Temple and Schur bounds for V₅ as a 5-site fragment of the triangular lattice

All 5 sites are V⁴⁺ (s = 1/2). H = Σ J Sᵢ·Sⱼ over 5 bonds (model values, cm⁻¹):
J = 220 on 3–4
J = 200 on 1–3, 1–4, 4–5
J = 60 on 2–5
Bound E(S), the lowest energy of total spin S, and find the ground state's spin.

Bounds are rounded outwards (lower ones down, upper ones up), and the squared elements w and the terms of Schur's sum are rounded up. Errors and differences come from the printed numbers.

With S(…) summing spins, H is H₀ = 200 S₁·S₃ + 200 S(1,3,5)·S₄ plus V = 60 S₂·S₅ + 20 S₃·S₄. If S(1,3), S(1,3,5) and S(1,3,4,5) have spins a, b and c, H₀ has Kambe's levels ε = 100 a(a+1) − 100 b(b+1) + 100 c(c+1) − 225. Piece by piece,
  60 S₂·S₅ ≥ −60×(1/2)×(1/2 + 1) = −45
  20 S₃·S₄ ≥ −20×(1/2)×(1/2 + 1) = −15
So V ≥ −45 − 15 = −60.

By Weyl, a sector's nth level is at least its nth ε − 60; ρ is this bound for n = 2. Its first Kambe state has ⟨H⟩ = η ≥ E, where each bond of V adds J × projection factors × the dot product of the groups it joins. V's squared elements w to other states follow from 6j symbols, and only nonzero ones are listed. Temple gives E ≥ η − Σw/(ρ − η) if η < ρ. The Schur complement gives E ≥ L if L < ρ and Σ w/(ε − 60 − L) ≤ η − L.

S = 1/2, 5 multiplets: (a, b, c) = (0, 1/2, 0) at ε = −300, (1, 3/2, 1) at −200, (1, 1/2, 0) at −100, (0, 1/2, 1) at −100, …
  η = −300 + 0 + 0 = −300, and ρ = −260.
  To (1, 1/2, 0) at −100: w = 20²×3/16 = 75
  To (0, 1/2, 1) at −100: w = 60²×3/16 = 675
  Temple: E ≥ −300 − 750/40 ≥ −318.75.
  Schur: L = −305.17 works, as 75/145.17 + 675/145.17 ≤ 0.517 + 4.65 = 5.167 ≤ 5.17.

S = 3/2, 4 multiplets: (a, b, c) = (1, 3/2, 1) at ε = −200, (0, 1/2, 1) at −100, (1, 1/2, 1) at 100, (1, 3/2, 2) at 200.
  η = −200 + 60×(5/12)×(1/2) + 20×(1/3)×(−5/4) = −1175/6, between −195.834 and −195.833, and ρ = −160.
  To (0, 1/2, 1) at −100: w = 20²×1/6 < 66.67
  To (1, 1/2, 1) at 100: w = (60 − 2×20)²×1/72 < 5.556
  To (1, 3/2, 2) at 200: w = 60²×5/192 = 93.75
  Temple: E ≥ −195.834 − 165.976/35.833 ≥ −200.47.
  Schur: L = −197.9 works, as 66.67/37.9 + 5.556/237.9 + 93.75/337.9 ≤ 1.76 + 0.024 + 0.278 = 2.062 ≤ 2.066.

Diagonalization certifies −304.3420 ≤ E(1/2) ≤ −304.3419. Errors from that upper end, relative to η − E ≈ −300 + 304.3419 = 4.3419, with Schur and Ritz keeping the lowest Kambe states exactly:
  Weyl: ≥ −360 (1282%)
  Temple: ≥ −318.75 (332%)
  1 state: ≥ −305.17 (19%), ≤ −300 (100%)
  2 states: ≥ −305.30 (22%), ≤ −300.00 (100%)
  4 states: ≥ −304.3432 (0.030%), ≤ −304.3366 (0.12%)
Schur's bound holds at every size, but need not rise with it.
Second-order perturbation theory, −300 − 75/200 − 675/200 ≈ −303.75, is too high by 14% of η − E.

For other spins Weyl gives E(5/2) ≥ 140 from (1, 3/2, 2). So S = 1/2 is lowest, by between −197.9 + 304.3419 = 106.4419 and −195.833 + 304.342 = 108.509 cm⁻¹.